Counting the bound states of the well r³/(1 + r)⁶

In the continuum in three dimensions, H = −∇² + V(r) (ħ = 1, mass ½), with V(r) = −800r³/(1 + r)⁶. For E = 0, −2 and −6, limit the number N(ℓ) of levels below E with angular momentum ℓ, and the total Σ(2ℓ + 1)N(ℓ).

Limits and their constants are rounded outwards to the digits shown (lower ones down, upper ones up), before being turned into whole counts. The tables' limits and the percentages come from the printed numbers.

In t = ln r, N(ℓ) counts the levels of −d²/dt² − q below −λ², where λ = ℓ + ½ and q = r²(E − V). At E = 0, q = 800r⁵/(1 + r)⁶, which peaks at r ≈ 5.0. As q ≤ 53.59 ≤ 7.5², only ℓ ≤ 6 can count (Hardy). Each nodal interval needs its own share of ∫q₊^p dt, where q₊ = max(q, 0) (Bargmann for p = 1, otherwise Glaser–Martin–Grosse–Thirring):
∫q₊ dt = 160, times 1/2, gives N ≤ 80.00/λ
∫q₊² dt = 64000/11 ≈ 5818.2, times 3/16, gives N ≤ 1091/λ³
∫q₊⁴ dt = 20480000000/1771 ≈ 1.1564×10⁷, times 945/8192, gives N ≤ 1334000/λ⁷
Solvable wells in t, with y ∝ r^b, give both limits. Morse's c + A(2y − y²) has ⌈(√A − √(λ² − c))/|b| − ½⌉ levels. Pöschl and Teller's c + Ay/(1 + y)² has ⌈(√(A + b²/4) − 2√(λ² − c))/b − ½⌉ levels. A negative count means none. Interval arithmetic proves:
(a) Aimed at ℓ = 4, y = (r/4.6)^(−1/2) allows q ≥ −30.84 + 83(2y − y²), so N ≥ ⌈17.720 − 2√(λ² + 30.84)⌉.
(b) Aimed at ℓ = 0, y = (r/7.8)^(5/4) allows q ≥ −3.38 + 184y/(1 + y)², so N ≥ ⌈10.363 − 8√(λ² + 3.38)/5⌉.
(c) Aimed at ℓ = 4, y = (r/5.6)^(3/2) allows q ≤ 8.69 + 192y/(1 + y)², so N ≤ ⌈8.752 − 4√(λ² − 8.69)/3⌉ for λ² > 8.69.
(d) Aimed at ℓ = 0, y = (r/7.8)^(5/4) allows q ≤ 0.17 + 272y/(1 + y)², so N ≤ ⌈12.704 − 8√(λ² − 0.17)/5⌉.
The table has the three integral limits that depend on λ, which are to be rounded down, and the lettered ones, which are to be rounded up. Then come the range that all the limits prove, and the true N from a validated node count.
ℓ | p=1 | p=2 | p=4 | (a) | (b) | (c) | (d) | proved | N
0 | 160 | 8730 | 171000000 | 6.56 | 7.31 | none | 12.26 | 8–13 | 10
1 | 53.4 | 324 | 78100 | 6.21 | 6.56 | none | 10.40 | 7–11 | 9
2 | 32.0 | 69.9 | 2190 | 5.53 | 5.39 | none | 8.76 | 6–9 | 7
3 | 22.9 | 25.5 | 208 | 4.59 | 4.03 | 6.24 | 7.15 | 5–7 | 6
4 | 17.8 | 11.98 | 35.8 | 3.42 | 2.58 | 4.22 | 5.54 | 4–5 | 4
5 | 14.6 | 6.56 | 8.77 | 2.08 | 1.08 | 2.57 | 3.93 | 3 | 3
6 | 12.4 | 3.98 | 2.73 | 0.62 | −0.45 | 1.03 | 2.33 | 1–2 | 1
The total, 196, is bracketed by 8 + 21 + 30 + 35 + 36 + 33 + 13 = 176 and 13 + 33 + 45 + 49 + 45 + 33 + 26 = 244. For ℓ ≤ 6, Bargmann alone allows 1096, and all the integrals 824. Numerically, as λ rises from ½, N drops at λ ≈ 0.8762, 1.6045, 2.3142, 3.0098, 3.6943, 4.3696, 5.0371, 5.6979, 6.3529 and 7.0027. These have Σλ ≈ 39.9592 and Σλ³ ≈ 1090.90, which are 50% and 99.99% of their Lieb–Thirring limits, 80.00 and 1091.

At E = −2, q = 800r⁵/(1 + r)⁶ − 2r², which peaks at r ≈ 2.7 and vanishes at 0.193 and 5.17. As q ≤ 30.18 ≤ 5.5², only ℓ ≤ 4 can count. The integrals are about 39.382, 874.28 and 577440, so N ≤ 19.70/λ, 164.0/λ³ and 66620/λ⁷.
(a) Aimed at ℓ = 3, y = r/2.7 allows q ≥ −19.93 + 50(2y − y²), so N ≥ ⌈6.571 − √(λ² + 19.93)⌉.
(b) Aimed at ℓ = 0, y = (r/2.8)^(5/4) allows q ≥ −7.42 + 37(2y − y²), so N ≥ ⌈4.366 − 4√(λ² + 7.42)/5⌉.
(c) Aimed at ℓ = 3, y = (r/2.5)^(5/2) allows q ≤ 0.21 + 124y/(1 + y)², so N ≤ ⌈3.983 − 4√(λ² − 0.21)/5⌉.
(d) Aimed at ℓ = 0, y = (r/2.2)³ allows q ≤ 172y/(1 + y)², so N ≤ ⌈3.901 − 2λ/3⌉.
ℓ | p=1 | p=2 | p=4 | (a) | (b) | (c) | (d) | proved | N
0 | 39.4 | 1320 | 8530000 | 2.07 | 2.15 | 3.83 | 3.57 | 3–4 | 3
1 | 13.2 | 48.6 | 3900 | 1.86 | 1.87 | 2.85 | 2.91 | 2–3 | 3
2 | 7.88 | 10.5 | 110 | 1.45 | 1.40 | 2.02 | 2.24 | 2–3 | 2
3 | 5.63 | 3.83 | 10.4 | 0.89 | 0.81 | 1.21 | 1.57 | 1–2 | 1
4 | 4.38 | 1.80 | 1.79 | 0.23 | 0.15 | 0.41 | 0.91 | 1 | 1
The total, 38, is bracketed by 3 + 6 + 10 + 7 + 9 = 35 and 4 + 9 + 15 + 14 + 9 = 51.

At E = −6, q = 800r⁵/(1 + r)⁶ − 6r², which peaks at r ≈ 1.7 and vanishes at 0.364 and 2.74. As q ≤ 11.99 ≤ 3.5², only ℓ ≤ 2 can count. The integrals are about 11.427, 100.73 and 10446, so N ≤ 5.714/λ, 18.89/λ³ and 1206/λ⁷.
(a) Aimed at ℓ = 2, y = r/1.7 allows q ≥ −20.32 + 32(2y − y²), so N ≥ ⌈5.156 − √(λ² + 20.32)⌉.
(b) Aimed at ℓ = 0, y = (r/1.8)^(3/2) allows q ≥ −3.36 + 14(2y − y²), so N ≥ ⌈1.994 − 2√(λ² + 3.36)/3⌉.
(c) Aimed at ℓ = 2, y = (r/1.6)⁴ allows q ≤ 1.31 + 48y/(1 + y)², so N ≤ ⌈1.303 − √(λ² − 1.31)/2⌉ for λ² > 1.31.
(d) Aimed at ℓ = 0, y = (r/1.5)⁴ allows q ≤ 0.01 + 64y/(1 + y)², so N ≤ ⌈1.562 − √(λ² − 0.01)/2⌉.
ℓ | p=1 | p=2 | p=4 | (a) | (b) | (c) | (d) | proved | N
0 | 11.5 | 152 | 155000 | 0.62 | 0.72 | none | 1.32 | 1–2 | 1
1 | 3.81 | 5.60 | 70.6 | 0.40 | 0.41 | 0.82 | 0.82 | 1 | 1
2 | 2.29 | 1.21 | 1.98 | 0.001 | −0.08 | 0.20 | 0.32 | 1 | 1
The total, 9, is bracketed by 1 + 3 + 5 = 9 and 2 + 3 + 5 = 10.